Glauber dynamics of the Ising ferromagnet on the ruby lattice 3.4.6.4

Every site of the ruby lattice 3.4.6.4 (each site has 2 hexagon bonds and 2 triangle bonds) has a spin + or −. A configuration's weight has a factor 6/5 per hexagon bond with equal spins and 3 per triangle bond with equal spins. At rate 1 each site is redrawn given the rest. Bound the generator's least nonzero decay rate Δ, for all large periodic systems whose sides are multiples of 6 cells.

All bounds and ranges are rounded outwards (lower limits down, upper ones up). The percentage width comes from the printed bounds.

Dobrushin's bound. A one-site difference between two coupled copies heals at rate 1. It spreads to a neighbour no faster than its influence, the total variation by which it changes that neighbour's law. So Δ ≥ 1 − Σ influence. Throughout, outside neighbours are treated as independent, even if shared or adjacent, which only adds cases. A site's law, as one neighbour (the partner) changes, with one row for each value of its odds:
other neighbours | odds +:− without the partner | P(+) if the partner is +, − | influence (decimals rounded up)
hexagon bond:
hexagon +, triangle ++ | 54:5 | 324/349, 9/10 | 99/3490
hexagon +, triangle +− | 6:5 | 36/61, 1/2 | 11/122
hexagon +, triangle −− | 2:15 | 4/29, 1/10 | 11/290
hexagon −, triangle ++ | 15:2 | 9/10, 25/29 | 11/290
hexagon −, triangle +− | 5:6 | 1/2, 25/61 | 11/122
hexagon −, triangle −− | 5:54 | 1/10, 25/349 | 99/3490
triangle bond:
hexagon ++, triangle + | 108:25 | 324/349, 36/61 | 0.3383
hexagon ++, triangle − | 12:25 | 36/61, 4/29 | 800/1769
hexagon +−, triangle + | 3:1 | 9/10, 1/2 | 2/5
hexagon +−, triangle − | 1:3 | 1/2, 1/10 | 2/5
hexagon −−, triangle + | 25:12 | 25/29, 25/61 | 800/1769
hexagon −−, triangle − | 25:108 | 25/61, 25/349 | 0.3383
With the largest influences rounded up, 1 − (2·11/122 + 2·0.4523) is about −0.085, so it fails.

Pairs. Minus the generator is a sum H of projectors hₓ = 1 − (conditional average over site x), which commute unless adjacent, so H² ≥ H + Σ{h,h′} over bonds. Also {h,h′} ≥ −c(h + h′), with c the two sites' maximal correlation given the rest. The largest distinct values:
bond | their odds without each other | joint weights | c²
hexagon | 6:5, 6:5 | [[36,25], [25,25]] | 275²/(61·50·61·50) = 121/14884
triangle | 12:25, 12:25 | [[144,100], [100,625]] | 80000²/(244·725·244·725) = 0.2045
So the largest c on each bond equals the largest influence, and this gains nothing on Dobrushin.

The coefficient of h may depend on the other sites, which h leaves alone. An exact check shows {h,h′} + ah + a′h′ ≥ 0 with these a, listed by the site's odds without its partner, for partner +, −:
hexagon bond: 54:5 → 0.029, 0.029; 6:5 → 0.09, 0.091; 15:2 → 0.051, 0.037; 2:15 → 0.037, 0.051; 5:6 → 0.091, 0.09; 5:54 → 0.029, 0.029
triangle bond: 108:25 → 0.455, 0.325; 12:25 → 0.462, 0.446; 25:12 → 0.446, 0.462; 25:108 → 0.325, 0.455; 3:1 → 0.443, 0.392; 1:3 → 0.392, 0.443
Over its bonds, a site's a add up, for example, to 2·0.09 + 0.325 + 0.462 = 0.967 amid hexagon ++, triangle +−; 0.029 + 0.051 + 2·0.443 = 0.966 amid hexagon +−, triangle ++; 0.091 + 0.091 + 0.392 + 0.392 = 0.966 amid hexagon +−, triangle +−; 2·0.037 + 2·0.446 = 0.966 amid hexagon ++, triangle −−; 0.051 + 0.029 + 2·0.443 = 0.966 amid hexagon +−, triangle −−; 2·0.037 + 2·0.446 = 0.966 amid hexagon −−, triangle ++; 2·0.09 + 0.462 + 0.325 = 0.967 amid hexagon −−, triangle +−; 2·0.029 + 2·0.455 = 0.968 amid hexagon −−, triangle −−. The largest possible sum is 0.968, so Δ ≥ 0.032.

Clusters. A semidefinite program shares the products in H² among the bonds and the connected sets of k sites, so that each set's Σb{h,h′} + Σah is ≥ 0 for every boundary. Then Δ ≥ 1 − Σa, summed over the sets that contain a site.
k | shapes | boundary cases | Δ ≥ (each a constant) | Δ ≥ (each a depends on the neighbours) | unknowns in the latter | seconds
2 | 2 | 42 | fails (≈ −0.085) | 0.0352 | 24 | 0.05
3 | 3 | 259 | 0.0363 | 0.102 | 100 | 0.6
4 | 7 | 1645 | 0.0777 | 0.110 | 273 | 18
Without the positive products of non-neighbours, k = 4 gives 0.106.

Upper bound. Δ ≤ ⟨H²⟩/⟨H⟩ for any test function. Take Σεₓuₓ, with u = 1, −1 on +, − and ε of one sign. With dₓ = hₓuₓ, the ratio is 1 + 2Σ_bonds Re(ε*ε′)⟨dd′⟩/Σ_sites |ε|²⟨d²⟩. Each average lies between its extremes over all boundary conditions of a surrounding patch:
patch | ⟨d²⟩ | ⟨dd′⟩ hexagon | ⟨dd′⟩ triangle | Δ ≤
8 sites (0.01 s) | 0.441 to 0.463 | −0.0203 to −0.018 | −0.188 to −0.169 | 0.193
10 sites (0.01 s) | 0.448 to 0.46 | −0.0198 to −0.0182 | −0.183 to −0.174 | 0.165
14 sites (0.03 s) | 0.45 to 0.458 | −0.0194 to −0.0188 | −0.181 to −0.178 | 0.141
20 sites (0.5 s) | 0.453 to 0.456 | −0.0193 to −0.0189 | −0.181 to −0.179 | 0.133
Per cell, the last is 1 + (−12·0.0189 − 12·0.179)/(6·0.456). So 0.110 ≤ Δ ≤ 0.133, a width of 17% of the upper bound.